Which excitation classes a density-matrix bound needs: H₂CNCN, (8e, 7o)

The model geometry is planar Cs, with these bond lengths in Å: C1–N1 1.23; C2–N1 1.30; C2–N2 1.15; C1–H1 1.08; C1–H2 1.09. Angles: N1–C2–N2 180°, C2–N1–C1 135°, H1–C1–N1 119°, H2–C1–N1 124°. Dihedral: C2–N1–C1–H1 180°. H is the Coulomb Hamiltonian of 8 electrons in the 7 natural orbitals of a ¹A′ CASSCF/cc-pVDZ solution, with 10 inner orbitals (10 a′) kept full. This finite model is defined by its integrals in double precision, and its lower bounds say nothing about the continuum.

Orbitals (Cs labels; main atomic weights):
1 (a′): on N2; N2 2s 56%, N2 2p 40%
2 (a″): π(C2–N1, C2–N2); C2 2p 42%, N2 2p 28%
3 (a′): in-plane π(C2–N2); N2 2p 57%, C2 2p 39%
4 (a″): π(C1–N1); C1 2p 35%, N1 2p 34%, N2 2p 23%
5 (a″): π*(C1–N1, C2–N2); C1 2p 44%, N2 2p 24%, N1 2p 19%
6 (a′): in-plane π*(C2–N2); C2 2p 51%, N2 2p 42%
7 (a″): π*(C–N); C2 2p 38%, N2 2p 25%, N1 2p 23%

The determinant Φ with occupations |2222000⟩ lies at −185.7541 hartree. E is H's lowest singlet eigenvalue, in millihartree (mEh) from there, and −E will be called the correlation energy. If operators are sorted by whether each index is filled or empty in Φ, which classes tighten the lower bound?

Energy bounds are rounded outwards (lower ones down, upper ones up). The gaps and percentages that follow come from the printed numbers.

⟨H⟩ is linear in the one- and two-electron density matrices (the moments), so its minimum under conditions that every state obeys is a lower bound, here certified in interval arithmetic. The minimizing moments are called the optimum. With annihilators a, occupations n = a†a and their total N, ⟨B†B⟩ ≥ 0 for any linear combination B of monomials aa (D), a†a† (Q) or a†a (G). For aaa (T1) or a†aa (T2), the three-electron terms cancel in ⟨B†B + BB†⟩ ≥ 0. The moments are spin-invariant, and obey the sum rules ⟨X(N − 8)⟩ = ⟨XS_z⟩ = 0 for X = 1 or a†a.

Full CI (254 ¹A′ functions) gives a state Ψ with the leading weights |2222000⟩ 0.904, |2220200⟩ 0.021, |2121101⟩ 0.017, |2202020⟩ 0.014, |2112110⟩ 0.0074, |2112011⟩ 0.0054 and occupations 1.993, 1.949, 1.945, 1.915, 0.090, 0.058, 0.051. Ψ proves E ≤ −113.830 and is numerically exact, so a lower bound's gap to that is its own slack. DQG gives E ≥ −120.48 in 0.2 s, a gap of 6.65 mEh, or 5.8% of the correlation energy.

Write o for an annihilator on the filled orbitals 1, 2, 3 and 4, and v for one on the empty 5, 6 and 7. The column Φ has ⟨B†B⟩, or ⟨B†B + BB†⟩, in Φ for a monomial B on distinct spin orbitals. Moments are uncertified. Barring one class of monomials from the B of DQG gives:
class | monomials | Φ | E ≥ without it | factor on the gap
oo (D) | C(8,2) = 28 | 1 | −122.11 | ×1.25
ov (D) | 8×6 = 48 | 0 | −120.79 | ×1.05
vv (D) | C(6,2) = 15 | 0 | −122.14 | ×1.25
o†o† (Q) | C(8,2) = 28 | 0 | −132.87 | ×2.86
o†v† (Q) | 8×6 = 48 | 0 | −124.02 | ×1.53
v†v† (Q) | C(6,2) = 15 | 1 | −131.48 | ×2.65
o†o (G) | 8×8 = 64 | 0 | −274.0 | ×24.1
o†v (G) | 8×6 = 48 | 0 | −419 | ×45.9
v†o (G) | 6×8 = 48 | 1 | −401 | ×43.2
v†v (G) | 6×6 = 36 | 0 | −293.1 | ×27.0

Without vv, the optimum violates D, for example on orbitals 4 [π(C1–N1)], 5 [π*(C1–N1, C2–N2)] and 7 [π*(C–N)]. Take B₁ = a₄↓a₄↑, B₂ = a₅↓a₅↑ and B₃ = a₇↓a₇↑.
rounded mean of | Ψ | optimum
B₁†B₁ = n₄↑n₄↓ | 0.9434 | 0.9467
B₂†B₂ = n₅↑n₅↓ | 0.0282 | 0.0303
B₃†B₃ = n₇↑n₇↓ | 0.0087 | 0.0101
B₁†B₂ = a†₄↑a†₄↓a₅↓a₅↑ | −0.1449 | −0.1673
B₁†B₃ = a†₄↑a†₄↓a₇↓a₇↑ | −0.0577 | −0.0665
B₂†B₃ = a†₅↑a†₅↓a₇↓a₇↑ | 0.0127 | 0.0039
For B = B₁ + 4B₂ + 3B₃, the last column gives ⟨B†B⟩ = 0.9467 + 16×0.0303 + 9×0.0101 − 8×0.1673 − 6×0.0665 + 24×0.0039 = −0.1214, against 0.2723 in Ψ.

Without o†o†, the optimum violates Q, for example on orbitals 1 [on N2] and 6 [in-plane π*(C2–N2)]. Take B₁ = a†₆↑a†₆↓ and B₂ = a†₁↑a†₁↓.
rounded mean of | Ψ | optimum
B₁†B₁ = (1−n₆↑)(1−n₆↓) = 1 − n₆↑ − n₆↓ + n₆↑n₆↓ | 0.960 | 0.957
B₂†B₂ = (1−n₁↑)(1−n₁↓) = 1 − n₁↑ − n₁↓ + n₁↑n₁↓ | 0.004 | −0.001
B₁†B₂ = a₆↓a₆↑a†₁↑a†₁↓ = a†₁↑a†₁↓a₆↓a₆↑ | −0.037 | −0.096
The last column's −0.001 for B₂ is already impossible, and the cross term makes it worse. For B = B₁ + 6B₂, ⟨B†B⟩ = 0.957 − 36×0.001 − 12×0.096 = −0.231, against 0.660 in Ψ.

Without o†v, the optimum violates G, for example on orbitals 3 [in-plane π(C2–N2)], 4 [π(C1–N1)], 6 [in-plane π*(C2–N2)] and 7 [π*(C–N)]. Take B₁ = a†₆↓a₃↓, B₂ = a†₃↑a₆↑ and B₃ = a†₄↑a₇↑.
rounded mean of | Ψ | optimum
B₁†B₁ = n₃↓(1−n₆↓) = n₃↓ − n₃↓n₆↓ | 0.970 | 0.865
B₂†B₂ = (1−n₃↑)n₆↑ = n₆↑ − n₃↑n₆↑ | 0.026 | 0.131
B₃†B₃ = (1−n₄↑)n₇↑ = n₇↑ − n₄↑n₇↑ | 0.014 | 0.090
B₁†B₂ = a†₃↓a₆↓a†₃↑a₆↑ = a†₃↑a†₃↓a₆↓a₆↑ | −0.122 | −0.336
B₁†B₃ = a†₃↓a₆↓a†₄↑a₇↑ = a†₃↓a†₄↑a₇↑a₆↓ | 0.041 | 0.268
B₂†B₃ = a†₆↑a₃↑a†₄↑a₇↑ = −a†₄↑a†₆↑a₇↑a₃↑ | −0.011 | 0.009
For B = B₁ + 2B₂ − 2B₃, the last column gives ⟨B†B⟩ = 0.865 + 4×0.131 + 4×0.090 − 4×0.336 − 4×0.268 − 8×0.009 = −0.739, against 0.566 in Ψ.

Now add one three-index class to DQG. An eigenvalue is the least value of a condition's mean square over B with coefficients of norm 1, here at the DQG optimum (– if above −10⁻⁵).
class | monomials | Φ | eigenvalue | E ≥ | gap closed
ooo (T1) | C(8,3) = 56 | 1 | – | −120.48 | 0%
oov (T1) | C(8,2)×6 = 168 | 0 | −0.0061 | −118.78 | 26%
ovv (T1) | 8×C(6,2) = 120 | 0 | −0.0047 | −119.73 | 11%
vvv (T1) | C(6,3) = 20 | 1 | – | −120.48 | 0%
o†oo (T2) | 8×C(8,2) = 224 | 0 | −0.0016 | −120.45 | 0.5%
o†ov (T2) | 8×8×6 = 384 | 0 | −0.0055 | −118.84 | 25%
o†vv (T2) | 8×C(6,2) = 120 | 1 | – | −120.48 | 0%
v†oo (T2) | 6×C(8,2) = 168 | 1 | – | −120.48 | 0%
v†ov (T2) | 6×8×6 = 288 | 0 | −0.0064 | −118.60 | 28%
v†vv (T2) | 6×C(6,2) = 90 | 0 | −0.00002 | −120.48 | 0%

Within v†ov, the DQG optimum violates T2, for example on orbitals 3 [in-plane π(C2–N2)], 6 [in-plane π*(C2–N2)] and 7 [π*(C–N)]. For B = a†₇↑a₆↑a₃↑ (braces are anticommutators), {B†, B} = n₃↑n₆↑(1−n₇↑) + (1−n₃↑)(1−n₆↑)n₇↑ = n₇↑ + n₃↑n₆↑ − n₃↑n₇↑ − n₆↑n₇↑ has the mean 0.003 in Ψ, but −0.003 in that optimum. Alone, this inequality gives E ≥ −120.39, closing 1.4% of the gap.

Two classes in the same B also bring their cross terms. The best six of the 21 pairs within T1 or T2:
pair | their separate shares | E ≥ | gap closed
o†oo with v†ov | 0.5% and 28% | −117.58 | 44%
o†ov with v†ov | 25% and 28% | −117.58 | 44%
o†ov with v†vv | 25% and 0% | −117.68 | 42%
oov with ovv | 26% and 11% | −118.01 | 37%
o†ov with v†oo | 25% and 0% | −118.15 | 35%
o†vv with v†ov | 0% and 28% | −118.27 | 33%

Across o†oo and v†ov, the DQG optimum violates T2, for example on orbitals 2 [π(C2–N1, C2–N2)], 3 [in-plane π(C2–N2)] and 6 [in-plane π*(C2–N2)]. Take B₁ = a†₂↓a₃↑a₂↑ and B₂ = a†₆↓a₆↑a₃↑.
rounded mean of | Ψ | DQG
{B₁†, B₁} = n₂↑(1−n₂↓)n₃↑ + (1−n₂↑)n₂↓(1−n₃↑) = n₂↓ − n₂↑n₂↓ + n₂↑n₃↑ − n₂↓n₃↑ | 0.0137 | 0.0089
{B₂†, B₂} = n₃↑n₆↑(1−n₆↓) + (1−n₃↑)(1−n₆↑)n₆↓ | 0.0014 | −0.0005
{B₁†, B₂} = −[n₃↑ + (1−n₃↑)]a†₂↑a†₆↓a₆↑a₂↓ = −a†₂↑a†₆↓a₆↑a₂↓ | −0.0018 | −0.0047
The last column's −0.0005 for B₂ is already impossible, and the cross term makes it worse. For B = B₁ + 2B₂, ⟨B†B + BB†⟩ = 0.0089 − 4×0.0005 − 4×0.0047 = −0.0119, against 0.0121 in Ψ. Alone, this 2×2 block gives E ≥ −120.38, closing 1.5% of the gap.

Across o†ov and v†vv, the DQG optimum violates T2, for example on orbitals 2 [π(C2–N1, C2–N2)], 4 [π(C1–N1)], 5 [π*(C1–N1, C2–N2)] and 7 [π*(C–N)]. Take B₁ = a†₄↓a₅↑a₂↑, B₂ = a†₂↓a₅↑a₄↑ and B₃ = a†₇↓a₇↑a₅↑.
rounded mean of | Ψ | DQG
{B₁†, B₁} = n₂↑(1−n₄↓)n₅↑ + (1−n₂↑)n₄↓(1−n₅↑) = n₄↓ − n₂↑n₄↓ + n₂↑n₅↑ − n₄↓n₅↑ | 0.0306 | 0.0337
{B₂†, B₂} = (1−n₂↓)n₄↑n₅↑ + n₂↓(1−n₄↑)(1−n₅↑) | 0.0117 | 0.0071
{B₃†, B₃} = n₅↑n₇↑(1−n₇↓) + (1−n₅↑)(1−n₇↑)n₇↓ | 0.0063 | 0.0039
{B₁†, B₂} = −[n₅↑ + (1−n₅↑)]a†₂↑a†₂↓a₄↓a₄↑ = −a†₂↑a†₂↓a₄↓a₄↑ | −0.0115 | −0.0143
{B₁†, B₃} = −[n₅↑ + (1−n₅↑)]a†₂↑a†₇↓a₇↑a₄↓ = −a†₂↑a†₇↓a₇↑a₄↓ | 0.0035 | 0.0043
{B₂†, B₃} = −[n₅↑ + (1−n₅↑)]a†₄↑a†₇↓a₇↑a₂↓ = −a†₄↑a†₇↓a₇↑a₂↓ | 0.0035 | 0.0043
For B = B₁ + 2B₂ − 2B₃, the last column gives ⟨B†B + BB†⟩ = 0.0337 + 4×0.0071 + 4×0.0039 − 4×0.0143 − 4×0.0043 − 8×0.0043 = −0.0311, against 0.0146 in Ψ. Alone, this 3×3 block gives E ≥ −120.21, closing 4.1% of the gap.

From the best pair, classes are added according to the eigenvalue that they expose at the last optimum.
added | eigenvalue | spin-adapted operators | E ≥ | gap over −E | DQG gap closed | seconds
o†oo, v†ov | −0.0083 | 196 | −117.58 | 3.3% | 44% | 0.4
o†vv | −0.0042 | 244 | −116.57 | 2.4% | 59% | 0.5
o†ov | −0.0022 | 388 | −115.616 | 1.6% | 73% | 1.3
v†oo | −0.0011 | 454 | −115.145 | 1.2% | 80% | 1.6
v†vv | −0.00051 | 490 | −114.581 | 0.66% | 89% | 2.0
ooo, oov, ovv, vvv | not calculated | 637 | −114.581 | 0.66% | 89% | 2.2

With 31% of the operators, o†oo and v†ov bring 49% of what all of T1 and T2 bring.